Anticommutators of three-fermion operators for the Hubbard model on an infinite decorated chain of five sites per cell

The number of electrons is free. h is the hopping below for each spin, plus U(n↑ − ½)(n↓ − ½) on each site of one cell. H is the sum of h over all shifts of the site numbers by multiples of 5. Enclose the ground-state energy per cell, e₀, for
  (a) the hopping (−c₁†c₅ − 3c₂†c₄ − 3c₂†c₅ − c₂†c₆ − c₃†c₄ − 2c₃†c₅ + h.c.), with U = 8
  (b) the hopping (−4c₁†c₅ − 2c₂†c₄ − 2c₂†c₅ − 4c₂†c₆ − 2c₃†c₄ − 4c₃†c₅ + h.c.), with U = 8
  (c) the hopping (−3c₁†c₅ − 3c₂†c₄ − c₂†c₅ − 3c₂†c₆ − 3c₃†c₄ − c₃†c₅ + h.c.), with U = 8
  (d) the hopping (−c₁†c₅ − c₂†c₄ − 3c₂†c₅ − c₂†c₆ − 3c₃†c₄ − 4c₃†c₅ + h.c.), with U = 24

Bounds are rounded outwards (lower ones down, upper ones up). Percentages come from the rounded numbers as printed.

(a) For the annihilator χ of one site and spin, let ζ = 2n − 1 for the opposite spin there. Let η be (U/8)ζχ plus each neighbour's annihilator times a share of that bond's hopping. Then η†η + ηη† is the number r², the sum of the squared coefficients. With A = rχ + η and B = rχ − η, A†A + BB† = 2r(r + K), where K is the site's shares of the bonds plus half its interaction. So K ≥ −r. Take, for one translate of each site,
  at c₆, η = ζc₆ − (1/2)c₂ − (1/2)c₁₀, r² = 1 + 1/4 + 1/4 = 3/2
  at c₂, η = ζc₂ − 2c₄ − (3/2)c₅ − (1/2)c₆, r² = 1 + 4 + 9/4 + 1/4 = 15/2
  at c₃, η = ζc₃ − (1/2)c₄ − c₅, r² = 1 + 1/4 + 1 = 9/4
  at c₄, η = ζc₄ − c₂ − (1/2)c₃, r² = 1 + 1 + 1/4 = 9/4
  at c₅, η = ζc₅ − (1/2)c₁ − (3/2)c₂ − c₃, r² = 1 + 1/4 + 9/4 + 1 = 9/2
Each bond's two shares add up to its hopping, so H is the sum of the K over sites and spins, and e₀ ≥ −2(√6/2 + √30/2 + 3/2 + 3/2 + 3√2/2) = −6 − 3√2 − √6 − √30 ≥ −18.1694.

For an upper bound, use a product of dimers, between which hopping has mean 0. A dimer with hopping t and repulsions U and U′ has the ground-state energy −√(4t² + (U + U′)²/16), and a lone electron has −U/4. Take the dimers 2–4 and 3–5 in every cell, and one electron on each remaining site. Then e₀ ≤ −√(36 + 16) − √(16 + 16) − 2 = −2 − 4√2 − 2√13 ≤ −14.8679.

Hence −18.1694 ≤ e₀ ≤ −14.8679, a gap of 68% of the trial energy's depth below the level of separate atoms (at −10).

(b) Take, for one translate of each site,
  at c₆, η = ζc₆ − 2c₂ − 2c₁₀, r² = 1 + 4 + 4 = 9
  at c₂, η = ζc₂ − (3/2)c₄ − c₅ − 2c₆, r² = 1 + 9/4 + 1 + 4 = 33/4
  at c₃, η = ζc₃ − c₄ − (3/2)c₅, r² = 1 + 1 + 9/4 = 17/4
  at c₄, η = ζc₄ − (1/2)c₂ − c₃, r² = 1 + 1/4 + 1 = 9/4
  at c₅, η = ζc₅ − 2c₁ − c₂ − (5/2)c₃, r² = 1 + 4 + 1 + 25/4 = 49/4
So e₀ ≥ −2(3 + √33/2 + √17/2 + 3/2 + 7/2) = −16 − √17 − √33 ≥ −25.8677.

Take the dimers 2–6 and 3–5 in every cell, and one electron on each remaining site. Then e₀ ≤ −√(64 + 16) − √(64 + 16) − 2 = −2 − 8√5 ≤ −19.8885.

Hence −25.8677 ≤ e₀ ≤ −19.8885, a gap of 60% of the trial energy's depth below the level of separate atoms (at −10).

(c) Take, for one translate of each site,
  at c₆, η = ζc₆ − (3/2)c₂ − 2c₁₀, r² = 1 + 9/4 + 4 = 29/4
  at c₂, η = ζc₂ − (3/2)c₄ − (1/2)c₅ − (3/2)c₆, r² = 1 + 9/4 + 1/4 + 9/4 = 23/4
  at c₃, η = ζc₃ − c₄ − (1/2)c₅, r² = 1 + 1 + 1/4 = 9/4
  at c₄, η = ζc₄ − (3/2)c₂ − 2c₃, r² = 1 + 9/4 + 4 = 29/4
  at c₅, η = ζc₅ − c₁ − (1/2)c₂ − (1/2)c₃, r² = 1 + 1 + 1/4 + 1/4 = 5/2
So e₀ ≥ −2(√29/2 + √23/2 + 3/2 + √29/2 + √10/2) = −3 − √10 − √23 − 2√29 ≥ −21.7285.

Take the dimers 2–5, 3–4, 6–10, 7–11 and 8–9, repeated every ten sites. Averaging over two cells, e₀ ≤ (−√(4 + 16) − √(36 + 16) − √(36 + 16) − √(36 + 16) − √(36 + 16))/2 = −√5 − 4√13 ≤ −16.6582.

Hence −21.7285 ≤ e₀ ≤ −16.6582, a gap of 76% of the trial energy's depth below the level of separate atoms (at −10).

(d) Take, for one translate of each site,
  at c₆, η = 3ζc₆ − (1/2)c₂ − (1/2)c₁₀, r² = 9 + 1/4 + 1/4 = 19/2
  at c₂, η = 3ζc₂ − (1/2)c₄ − (3/2)c₅ − (1/2)c₆, r² = 9 + 1/4 + 9/4 + 1/4 = 47/4
  at c₃, η = 3ζc₃ − (3/2)c₄ − 2c₅, r² = 9 + 9/4 + 4 = 61/4
  at c₄, η = 3ζc₄ − (1/2)c₂ − (3/2)c₃, r² = 9 + 1/4 + 9/4 = 23/2
  at c₅, η = 3ζc₅ − (1/2)c₁ − (3/2)c₂ − 2c₃, r² = 9 + 1/4 + 9/4 + 4 = 31/2
So e₀ ≥ −2(√38/2 + √47/2 + √61/2 + √46/2 + √62/2) = −√38 − √46 − √47 − √61 − √62 ≥ −35.4867.

Take the dimers 2–5 and 3–4 in every cell, and one electron on each remaining site. Then e₀ ≤ −√(36 + 144) − √(36 + 144) − 6 = −6 − 12√5 ≤ −32.8328.

Hence −35.4867 ≤ e₀ ≤ −32.8328, a gap of 94% of the trial energy's depth below the level of separate atoms (at −30).